Quantum Max Cut on a graph with 12 vertices and 23 edges

On 12 qubits, hᵢⱼ = (1 − SWAPᵢⱼ)/2 projects on a singlet. Bound the top eigenvalue λ of Σ hᵢⱼ over the 23 edges 1–2, 1–5, 1–6, 2–3, 2–4, 2–9, 3–4, 3–12, 4–5, 4–8, 4–10, 5–6, 5–9, 6–7, 6–12, 7–8, 7–9, 8–9, 8–11, 9–10, 10–11, 10–12, 11–12.

Bounds are rounded outwards (lower ones down, upper ones up). Percentages come from the printed bounds, and the share of λ that the matching achieves is rounded down.

Any state's score bounds λ from below. A maximum cut, {1,4,7,9,11,12} | {2,3,5,6,8,10}, misses 2–3, 5–6, 7–9, 11–12, and scores 19/2 as a product state. Singlets on the matching 1–5, 2–9, 3–12, 4–10, 6–7, 8–11 leave 1/4 on the other edges, and score 6 + 17/4 = 10.25.

From above, a star of d edges has Σh ≤ (d+1)/2, so the positive parts of 2⟨h⟩ − 1 form a fractional matching. Its dual, yᵢ + yⱼ ≥ 1 with y = 1/2 on every vertex, gives λ ≤ (23 + 6)/2 = 14.5.

Squares of Hermitian operators are nonnegative, and expand by h² = h and {hᵢⱼ, hᵢₖ} = (hᵢⱼ + hᵢₖ − hⱼₖ)/2. Images are under (1 11)(2 8)(3 7)(4 9)(5 10)(6 12).
  (5 − 3(h₁,₂ + h₁,₅) − 2h₁,₆)² = 25 − 13.5(h₁,₂ + h₁,₅) − 10h₁,₆ − 4.5h₂,₅ − 3(h₂,₆ + h₅,₆), weight 12, 2 images
  (7 − 4h₁,₂ − 3h₂,₃ − 2(h₂,₄ + h₂,₉))² = 49 − 26h₁,₂ − 21h₂,₃ − 15(h₂,₄ + h₂,₉) − 6h₁,₃ − 4(h₁,₄ + h₁,₉) − 3(h₃,₄ + h₃,₉) − 2h₄,₉, weight 19, 2 images
  (2 − (h₂,₃ + h₃,₄ + h₃,₁₂))² = 4 − 2(h₂,₃ + h₃,₄ + h₃,₁₂) − 0.5(h₂,₄ + h₂,₁₂ + h₄,₁₂), weight 78, 2 images
  (10 − 2h₂,₄ − 3(h₃,₄ + h₄,₈) − 4(h₄,₅ + h₄,₁₀))² = 100 − 22h₂,₄ − 31.5(h₃,₄ + h₄,₈) − 40(h₄,₅ + h₄,₁₀) − 3(h₂,₃ + h₂,₈) − 4(h₂,₅ + h₂,₁₀) − 6(h₃,₅ + h₃,₁₀ + h₅,₈ + h₈,₁₀) − 4.5h₃,₈ − 8h₅,₁₀, weight 12, 2 images
  (9 − 4(h₁,₅ + h₄,₅ + h₅,₉) − 2h₅,₆)² = 81 − 36(h₁,₅ + h₄,₅ + h₅,₉) − 20h₅,₆ − 8(h₁,₄ + h₁,₉ + h₄,₉) − 4(h₁,₆ + h₄,₆ + h₆,₉), weight 5, 2 images
  (8 − 2(h₁,₆ + h₅,₆) − 5h₆,₇ − 3h₆,₁₂)² = 64 − 18(h₁,₆ + h₅,₆) − 37.5h₆,₇ − 25.5h₆,₁₂ − 2h₁,₅ − 5(h₁,₇ + h₅,₇) − 3(h₁,₁₂ + h₅,₁₂) − 7.5h₇,₁₂, weight 13, 2 images
  (3 − 2(h₁,₅ + h₁,₆ + h₅,₆))² = 9 − 6(h₁,₅ + h₁,₆ + h₅,₆), weight 49, 2 images
  (3 − 2(h₂,₃ + h₂,₄ + h₃,₄))² = 9 − 6(h₂,₃ + h₂,₄ + h₃,₄), weight 12, 2 images
The weighted sum is ≥ 0, with constant 2×12×25 + 2×19×49 + 2×78×4 + 2×12×100 + 2×5×81 + 2×13×64 + 2×49×9 + 2×12×9 = 9058. Dropping non-edges, each coefficient of −h should reach 663:
  1–2, 8–11: 12×13.5 + 19×26 = 656, short by 7 each
  1–5, 10–11: 12×13.5 + 5×36 + 13×2 + 49×6 = 662, short by 1 each
  1–6, 11–12: 12×10 + 5×4 + 13×18 + 49×6 = 668
  2–3, 7–8: 19×21 + 78×2 + 12×3 + 12×6 = 663
  2–4, 8–9: 19×15 + 78×0.5 + 12×22 + 12×6 = 660, short by 3 each
  2–9, 4–8: 19×15 + 12×31.5 = 663
  3–4, 7–9: 19×3 + 78×2 + 12×31.5 + 12×6 = 663
  3–12, 6–7: 78×2 + 13×37.5 = 643.5, short by 19.5 each
  4–5, 9–10: 12×40 + 5×36 = 660, short by 3 each
  4–10, 5–9: 12×40 + 5×36 = 660, short by 3 each
  5–6, 10–12: 12×3 + 5×20 + 13×18 + 49×6 = 664
  6–12: 2×13×25.5 = 663
Since h ≤ 1, λ ≤ (9058 + 73)/663 < 13.7723.

Diagonalization certifies 12.4641 ≤ λ ≤ 12.4642. Measured from the lower end, the stars are 16% off and these squares 10%. At level k of a hierarchy, a semidefinite program finds the best sum of squares of degree-k polynomials in Paulis or swaps:
  Pauli level 1 (36 moments): λ ≤ 17.7501, 42% off
  swap level 1 (801 moments, 0.6 s): λ ≤ 12.7519, 2.3% off
  Pauli level 2 (801 moments, 0.9 s): λ ≤ 12.5693, 0.84% off

Uncertified ⟨h⟩ at swap level 1 (in brackets, the top eigenstate), for one edge of each symmetry class: 0.74 (0.74) on 1–2, 0.64 (0.68) on 1–5, 0.38 (0.28) on 1–6, 0.47 (0.34) on 2–3, 0.46 (0.53) on 2–4, 0.57 (0.60) on 2–9, 0.43 (0.37) on 3–4, 0.81 (0.89) on 3–12, 0.59 (0.56) on 4–5, 0.64 (0.65) on 4–10, 0.40 (0.35) on 5–6, 0.51 (0.48) on 6–12.

Total spin 6 scores 0. For each lower total spin S, the top eigenvalue, and its bound from swap level 1 with ⟨hS²⟩ = S(S+1)⟨h⟩ imposed:
  S = 5, irrep [11,1], dimension 12 − 1 = 11: x/2 ≈ 3.803, where x⁴ − 19x³ + 128x² − 362x + 362 = 0; bound 3.803
  S = 4, irrep [10,2], dimension 66 − 12 = 54: 6.659; bound 6.957
  S = 3, irrep [9,3], dimension 220 − 66 = 154: 9.258; bound 9.521
  S = 2, irrep [8,4], dimension 495 − 220 = 275: 10.833; bound 11.271
  S = 1, irrep [7,5], dimension 792 − 495 = 297: 11.825; bound 12.347
  S = 0, irrep [6,6], dimension 924 − 792 = 132: 12.464; bound 12.740
Only S = 0 has a bound reaching λ.

By the printed squares alone, the matching achieves 10.25/13.7723 ≥ 74.4% of λ.